A lower bound worked in full for HBCH⁻, (4e, 4o)

The model geometry is linear, with these bond lengths in Å: B–C 1.33; B–H1 1.20; C–H2 1.08. H is the Coulomb Hamiltonian of 4 electrons in the 4 natural orbitals of a ¹A₁ CASSCF/cc-pVDZ solution, with 5 inner orbitals (5 a₁) kept full.

Orbitals (C2v labels; main atomic weights):
1 (b₁), 2 (b₂): π(B–C); C 2p 57%, B 2p 42%
3 (b₁), 4 (b₂): π*(B–C); B 2p 55%, C 2p 43%

With E_pq = Σ_σ a†_pσ a_qσ, and leaving out the constant energy of the nuclei and inner orbitals, H = Σ h_pq E_pq + ½ Σ (pq|rs)(E_pq E_rs − δ_qr E_ps). The integrals below, rounded to whole millihartrees (mEh), define this finite model, whose lower bounds say nothing about the continuum. Those not related to them by permutation symmetry are zero.
h₁₁ = −1213, h₂₂ = −1213, h₃₃ = −908, h₄₄ = −908, h₁₃ = 156, h₂₄ = −156
(11|11) = 416, (22|22) = 416, (33|33) = 435, (44|44) = 435, (11|22) = 382, (11|33) = 412, (11|44) = 383, (22|33) = 383, (22|44) = 412, (33|44) = 401
(12|12) = 17, (13|13) = 114, (14|14) = 11, (23|23) = 11, (24|24) = 114, (34|34) = 17
(11|13) = −57, (11|24) = 51, (12|14) = 3, (12|23) = −3, (12|34) = −15, (13|22) = −51, (13|24) = −91, (13|33) = −52, (13|44) = −47, (14|23) = −11, (14|34) = −3, (22|24) = 57, (23|34) = 3, (24|33) = 47, (24|44) = 52

Enclose its lowest singlet energy E by a trial state and a certificate short enough to check.

Energy bounds are rounded outwards (lower ones down, upper ones up), and floors on eigenvalues and the certificate's constant are rounded down. Gaps come from the printed energies.

The determinant Φ with occupations |2200⟩ has E₀ = 2h₁₁ + 2h₂₂ + (11|11) + (22|22) + 4(11|22) − 2(12|12) = −2526. These orthogonal functions have its spin:
E₃₁E₄₂Φ, with squared norm 4 and coupling to Φ 4(13|24) − 2(14|23) = −342
E₃₁²Φ/2, with coupling to Φ (13|13) = 114, lies −2h₁₁ + 2h₃₃ − (11|11) + (33|33) − 4(11|22) + 4(22|33) + 2(12|12) − 2(23|23) = 645 above it
E₄₂²Φ/2, with coupling to Φ (24|24) = 114
E₃₁²E₄₂²Φ/4, with coupling to Φ 0
On Φ and these, H − E₀ has the lower triangle [0; −342, 3428; 114, −334, 645; 114, −334, 0, 645; 0, −342, 114, 114, 1334]. The coefficients 1, 0.07, −0.13, −0.13, 0.04 give E ≤ −2526 − 58.5562/1.055 ≤ −2581.50. Full CI, which is numerically exact, gives E ≤ −2583.138, so the correlation energy E₀ − E is 57.138 mEh.

On 4 electrons, H is a sum over pairs of K = (h + h′)/3 + v, where h and h′ act on the pair's two electrons and v is their repulsion. A singlet has on average 3 singlet and 3 triplet pairs. Each costs at least K's lowest eigenvalue for its spin (the D condition). The normalized pair 11 has 2×(−1213)/3 + 416 = −392.7, and 12 has (−1213 − 1213)/3 + 382 ± 17. Here are K's blocks, as rounded lower triangles, each with a floor on its eigenvalues that was proved by exact elimination.
Singlet 11, 13, 22, 24, 33, 44: [−392.7; −7.1, −181.0; 17.0, −4.2, −392.7; 4.2, −26.0, 7.1, −181.0; 114.0, 0, 11.0, 4.2, −170.3; 11.0, −4.2, 114.0, 0, 17.0, −170.3] ≥ −450.2
Singlet 12, 14, 23, 34: [−409.7; 2.0, −313.0; −2.0, −106.0, −313.0; −102.0, 2.0, −2.0, −187.3] ≥ −449.5
Triplet 12, 14, 23, 34: [−443.7; −4.0, −335.0; −4.0, 76.0, −335.0; −80.0, 8.0, 8.0, −221.3] ≥ −469.6
Triplet 13, 24: [−409.0; −4.0, −409.0] ≥ −413.0
So E ≥ −3×450.2 − 3×469.6 = −2759.4, a gap of 308% of the correlation energy.

Holes give the Q condition. The full shell has the Fock elements F₁₁ = −1213 + 416 + 2×382 − 17 + 2×412 − 114 + 2×383 − 11 = 1415, F₂₂ = −1213 + 416 + 2×382 − 17 + 2×383 − 11 + 2×412 − 114 = 1415, F₃₃ = −908 + 435 + 2×412 − 114 + 2×383 − 11 + 2×401 − 17 = 1777, F₄₄ = −908 + 435 + 2×383 − 11 + 2×412 − 114 + 2×401 − 17 = 1777, F₁₃ = −143 and F₂₄ = 143, and the energy tr(h + F) = 2142. Its 4 holes have −F for h and the same repulsion, and form 3 singlet and 3 triplet pairs.
Singlet 11, 13, 22, 24, 33, 44: [−527.3; −13.2, −538.0; 17.0, −4.2, −527.3; 4.2, −26.0, 13.2, −538.0; 114.0, −6.1, 11.0, 4.2, −749.7; 11.0, −4.2, 114.0, 6.1, 17.0, −749.7] ≥ −807.1
Singlet 12, 14, 23, 34: [−544.3; 6.3, −670.0; −6.3, −106.0, −670.0; −102.0, −2.3, 2.3, −766.7] ≥ −806.4
Triplet 12, 14, 23, 34: [−578.3; 0.3, −692.0; 0.3, 76.0, −692.0; −80.0, 3.7, 3.7, −800.7] ≥ −826.7
Triplet 13, 24: [−766.0; −4.0, −766.0] ≥ −770.0
So E ≥ 2142 − 3×807.1 − 3×826.7 = −2759.4, a gap of 308%.

Subtracting squares first does better. Let γ_pq = ⟨E_pq⟩ and Γ_pq,rs = Σ_στ ⟨a†_pσ a†_qτ a_sτ a_rσ⟩ = Γ_qp,sr = Γ_rs,pq in a real state, so that ⟨H⟩ = Σ h_pq γ_pq + ½ Σ (pr|qs) Γ_pq,rs. ‖B‖² is ⟨B†B⟩ summed over any spin components, P†_pq = a†_p↑a†_q↓ + a†_q↑a†_p↓ (one term if p = q), and σ_pq = a†_p σ a_q with Pauli's matrices.
s₁ = ‖E₁₃ − 0.91E₂₄ + 0.28E₃₁ − 0.28E₄₂‖² = 0.0784γ₁₁ + 0.0784γ₂₂ + γ₃₃ + 0.8281γ₄₄ + 1.0784Γ₁₃,₃₁ + 0.9065Γ₂₄,₄₂ + 0.56Γ₁₁,₃₃ − 1.0696Γ₁₂,₃₄ − 1.9768Γ₁₄,₃₂ + 0.5096Γ₂₂,₄₄
s₂ = ‖P†₂₂ + 0.78P†₁₁ + 0.17P†₄₄ + 0.15P†₃₃‖² = 1.6598 − 0.6084γ₁₁ − γ₂₂ − 0.0225γ₃₃ − 0.0289γ₄₄ + 0.3042Γ₁₁,₁₁ + 0.5Γ₂₂,₂₂ + 0.01125Γ₃₃,₃₃ + 0.01445Γ₄₄,₄₄ + 0.78Γ₁₁,₂₂ + 0.117Γ₁₁,₃₃ + 0.1326Γ₁₁,₄₄ + 0.15Γ₂₂,₃₃ + 0.17Γ₂₂,₄₄ + 0.0255Γ₃₃,₄₄
s₃ = ‖E₂₁ − 0.93E₄₃ − 0.24E₂₃ − 0.22E₁₂‖² = γ₁₁ + 0.0484γ₂₂ + 0.9225γ₃₃ − 0.48γ₁₃ + 1.0484Γ₁₂,₂₁ + 0.0576Γ₂₃,₃₂ + 0.8649Γ₃₄,₄₃ − 0.44Γ₁₁,₂₂ − 0.48Γ₁₂,₂₃ + 0.1056Γ₁₃,₂₂ + 0.4092Γ₁₃,₂₄ − 1.86Γ₁₄,₂₃ + 0.4464Γ₂₃,₃₄
s₄ = ‖P†₁₁ − 0.7P†₁₃ + 0.35P†₂₄‖² = 2.225 − 1.49γ₁₁ − 0.1225γ₂₂ − 0.49γ₃₃ − 0.1225γ₄₄ + 1.4γ₁₃ + 0.5Γ₁₁,₁₁ + 0.49Γ₁₃,₁₃ + 0.49Γ₁₃,₃₁ + 0.1225Γ₂₄,₂₄ + 0.1225Γ₂₄,₄₂ − 1.4Γ₁₁,₁₃ + 0.7Γ₁₁,₂₄ − 0.49Γ₁₃,₂₄ − 0.49Γ₁₃,₄₂
s₅ = ‖E₁₄ − 0.78E₂₃ − 0.54E₃₄ + 0.44E₁₂‖² = 0.1936γ₂₂ + 0.6084γ₃₃ + 1.2916γ₄₄ + 0.88γ₂₄ + 0.1936Γ₁₂,₂₁ + Γ₁₄,₄₁ + 0.6084Γ₂₃,₃₂ + 0.2916Γ₃₄,₄₃ + 0.88Γ₁₂,₄₁ − 0.6864Γ₁₃,₂₂ − 1.56Γ₁₃,₄₂ − 0.4752Γ₁₄,₂₃ − 1.08Γ₁₄,₄₃ + 0.8424Γ₂₄,₃₃
s₆ = ‖P†₁₁ − 0.79P†₂₂ + 0.12P†₃₃ − 0.09P†₄₄‖² = 1.6466 − γ₁₁ − 0.6241γ₂₂ − 0.0144γ₃₃ − 0.0081γ₄₄ + 0.5Γ₁₁,₁₁ + 0.31205Γ₂₂,₂₂ + 0.0072Γ₃₃,₃₃ + 0.00405Γ₄₄,₄₄ − 0.79Γ₁₁,₂₂ + 0.12Γ₁₁,₃₃ − 0.09Γ₁₁,₄₄ − 0.0948Γ₂₂,₃₃ + 0.0711Γ₂₂,₄₄ − 0.0108Γ₃₃,₄₄
s₇ = ‖E₁₂ − 0.86E₃₄ + 0.65E₂₃ − 0.4E₁₄‖² = γ₂₂ + 0.4225γ₃₃ + 0.8996γ₄₄ − 0.8γ₂₄ + Γ₁₂,₂₁ + 0.16Γ₁₄,₄₁ + 0.4225Γ₂₃,₃₂ + 0.7396Γ₃₄,₄₃ − 0.8Γ₁₂,₄₁ + 1.3Γ₁₃,₂₂ − 0.52Γ₁₃,₄₂ − 1.72Γ₁₄,₂₃ + 0.688Γ₁₄,₄₃ − 1.118Γ₂₄,₃₃
s₈ = ‖E₂₄ + 0.92E₁₃ − 0.03E₃₁ − 0.01E₄₂‖² = 0.0009γ₁₁ + 0.0001γ₂₂ + 0.8464γ₃₃ + γ₄₄ + 0.8473Γ₁₃,₃₁ + 1.0001Γ₂₄,₄₂ − 0.0552Γ₁₁,₃₃ − 0.0784Γ₁₂,₃₄ + 1.8406Γ₁₄,₃₂ − 0.02Γ₂₂,₄₄
s₉ = ‖σ₁₃ − 0.86σ₂₄ − 0.18σ₃₁ + 0.17σ₄₂‖² = 0.0972γ₁₁ + 0.0867γ₂₂ + 3γ₃₃ + 2.2188γ₄₄ − 2.0648Γ₁₃,₁₃ − 1.0324Γ₁₃,₃₁ − 1.537Γ₂₄,₂₄ − 0.7685Γ₂₄,₄₂ + 1.08Γ₁₁,₃₃ − 0.6496Γ₁₂,₃₄ − 1.2992Γ₁₂,₄₃ + 3.5624Γ₁₄,₂₃ + 1.7812Γ₁₄,₃₂ + 0.8772Γ₂₂,₄₄
s₁₀ = ‖E₂₃ + 0.17E₂₁ − 0.15E₁₂ − 0.04E₄₃‖² = 0.0289γ₁₁ + 0.0225γ₂₂ + 1.0016γ₃₃ + 0.34γ₁₃ + 0.0514Γ₁₂,₂₁ + Γ₂₃,₃₂ + 0.0016Γ₃₄,₄₃ − 0.051Γ₁₁,₂₂ + 0.34Γ₁₂,₂₃ − 0.3Γ₁₃,₂₂ + 0.012Γ₁₃,₂₄ − 0.0136Γ₁₄,₂₃ − 0.08Γ₂₃,₃₄

In ⟨H⟩ − 149.2s₁ − 52s₂ − 25s₃ − 7.4s₄ − 23s₅ − 16s₆ − 11s₇ − 43.4s₈ − 11.7s₉ − 16s₁₀, these coefficients change:
constant: −1.6598×52 − 2.225×7.4 − 1.6466×16 ≥ −129.13
γ₁₁: −1213 − 0.0784×149.2 + 0.6084×52 − 25 + 1.49×7.4 + 16 − 0.0009×43.4 − 0.0972×11.7 − 0.0289×16 ≈ −1192.67
γ₂₂: −1213 − 0.0784×149.2 + 52 − 0.0484×25 + 0.1225×7.4 − 0.1936×23 + 0.6241×16 − 11 − 0.0001×43.4 − 0.0867×11.7 − 0.0225×16 ≈ −1179.85
γ₃₃: −908 − 149.2 + 0.0225×52 − 0.9225×25 + 0.49×7.4 − 0.6084×23 + 0.0144×16 − 0.4225×11 − 0.8464×43.4 − 3×11.7 − 1.0016×16 ≈ −1181.74
γ₄₄: −908 − 0.8281×149.2 + 0.0289×52 + 0.1225×7.4 − 1.2916×23 + 0.0081×16 − 0.8996×11 − 43.4 − 2.2188×11.7 ≈ −1137.98
γ₁₃: 312 + 0.48×25 − 1.4×7.4 − 0.34×16 = 308.2
γ₂₄: −312 − 0.88×23 + 0.8×11 = −323.44
Γ₁₁,₁₁: 208 − 0.3042×52 − 0.5×7.4 − 0.5×16 ≈ 180.48
Γ₁₂,₂₁: 17 − 1.0484×25 − 0.1936×23 − 11 − 0.0514×16 ≈ −25.49
Γ₁₃,₁₃: 412 − 0.49×7.4 + 2.0648×11.7 ≈ 432.53
Γ₁₃,₃₁: 114 − 1.0784×149.2 − 0.49×7.4 − 0.8473×43.4 + 1.0324×11.7 ≈ −75.22
Γ₁₄,₄₁: 11 − 23 − 0.16×11 = −13.76
Γ₂₂,₂₂: 208 − 0.5×52 − 0.31205×16 ≈ 177.01
Γ₂₃,₃₂: 11 − 0.0576×25 − 0.6084×23 − 0.4225×11 − 16 ≈ −25.08
Γ₂₄,₂₄: 412 − 0.1225×7.4 + 1.537×11.7 ≈ 429.08
Γ₂₄,₄₂: 114 − 0.9065×149.2 − 0.1225×7.4 − 1.0001×43.4 + 0.7685×11.7 ≈ −56.57
Γ₃₃,₃₃: 217.5 − 0.01125×52 − 0.0072×16 ≈ 216.8
Γ₃₄,₄₃: 17 − 0.8649×25 − 0.2916×23 − 0.7396×11 − 0.0016×16 ≈ −19.49
Γ₄₄,₄₄: 217.5 − 0.01445×52 − 0.00405×16 ≈ 216.68
Γ₁₁,₁₃: −114 + 1.4×7.4 = −103.64
Γ₁₁,₂₂: 17 − 0.78×52 + 0.44×25 + 0.79×16 + 0.051×16 ≈ 0.9
Γ₁₁,₂₄: 6 − 0.7×7.4 = 0.82
Γ₁₁,₃₃: 114 − 0.56×149.2 − 0.117×52 − 0.12×16 + 0.0552×43.4 − 1.08×11.7 ≈ 12.2
Γ₁₁,₄₄: 11 − 0.1326×52 + 0.09×16 ≈ 5.54
Γ₁₂,₂₃: −6 + 0.48×25 − 0.34×16 = 0.56
Γ₁₂,₃₄: −182 + 1.0696×149.2 + 0.0784×43.4 + 0.6496×11.7 ≈ −11.41
Γ₁₂,₄₁: 6 − 0.88×23 + 0.8×11 = −5.44
Γ₁₂,₄₃: −22 + 1.2992×11.7 ≈ −6.8
Γ₁₃,₂₂: −6 − 0.1056×25 + 0.6864×23 − 1.3×11 + 0.3×16 ≈ −2.35
Γ₁₃,₂₄: −30 − 0.4092×25 + 0.49×7.4 − 0.012×16 ≈ −36.8
Γ₁₃,₄₂: −22 + 0.49×7.4 + 1.56×23 + 0.52×11 ≈ 23.23
Γ₁₄,₂₃: −30 + 1.86×25 + 0.4752×23 + 1.72×11 − 3.5624×11.7 + 0.0136×16 ≈ 4.89
Γ₁₄,₃₂: −182 + 1.9768×149.2 − 1.8406×43.4 − 1.7812×11.7 ≈ 12.22
Γ₁₄,₄₃: −6 + 1.08×23 − 0.688×11 ≈ 11.27
Γ₂₂,₃₃: 11 − 0.15×52 + 0.0948×16 ≈ 4.72
Γ₂₂,₄₄: 114 − 0.5096×149.2 − 0.17×52 − 0.0711×16 + 0.02×43.4 − 0.8772×11.7 ≈ 18.59
Γ₂₃,₃₄: 6 − 0.4464×25 + 0.08×16 = −3.88
Γ₂₄,₃₃: 6 − 0.8424×23 + 1.118×11 ≈ −1.08
Γ₃₃,₄₄: 17 − 0.0255×52 + 0.0108×16 ≈ 15.85
Sharing each, unrounded, among its equal moments gives new integrals, and a new K.
Singlet 11, 13, 22, 24, 33, 44: [−434.15; −0.64, −434.15; 0.90, −1.66, −432.55; 0.58, −6.79, 4.37, −400.10; 12.20, −0.90, 4.72, −0.76, −354.22; 5.54, −4.24, 18.59, −2.70, 15.85, −325.28] ≥ −436.69
Singlet 12, 14, 23, 34: [−434.33; −5.63, −407.64; 0.65, 8.55, −429.27; −9.11, 10.00, −8.85, −391.73] ≥ −436.71
Triplet 12, 14, 23, 34: [−383.35; −0.19, −380.12; −0.09, −3.66, −379.11; −2.31, −1.27, 4.97, −352.75] ≥ −383.56
Triplet 13, 24: [−283.72; −30.01, −286.96] ≥ −315.40
So E ≥ −129.13 − 3×436.71 − 3×383.56 = −2589.94, a gap of 12%, and with the short trial state −2589.94 ≤ E ≤ −2581.50.

What each square buys, with the weights optimized afresh each time:
square | E ≥ with those up to it | E ≥ with all but it
s₁ | −2628.6 | −2739.6
s₂ | −2610.3 | −2620.2
s₃ | −2605.3 | −2604.3
s₄ | −2600.4 | −2591.8
s₅ | −2594.5 | −2597.0
s₆ | −2594.1 | −2593.2
s₇ | −2593.5 | −2592.4
s₈ | −2593.3 | −2592.9
s₉ | −2590.3 | −2593.3
s₁₀ | −2589.0 | −2590.3

A semidefinite program over all squares of aa, a†a† and a†a (DQG) certifies −2584.955 (a gap of 3.2%, in 0.04 s). Adding T1 and T2′, the sums of two squares of cubic operators whose three-electron terms cancel, gives −2583.670 (a gap of 0.93%, in 0.09 s).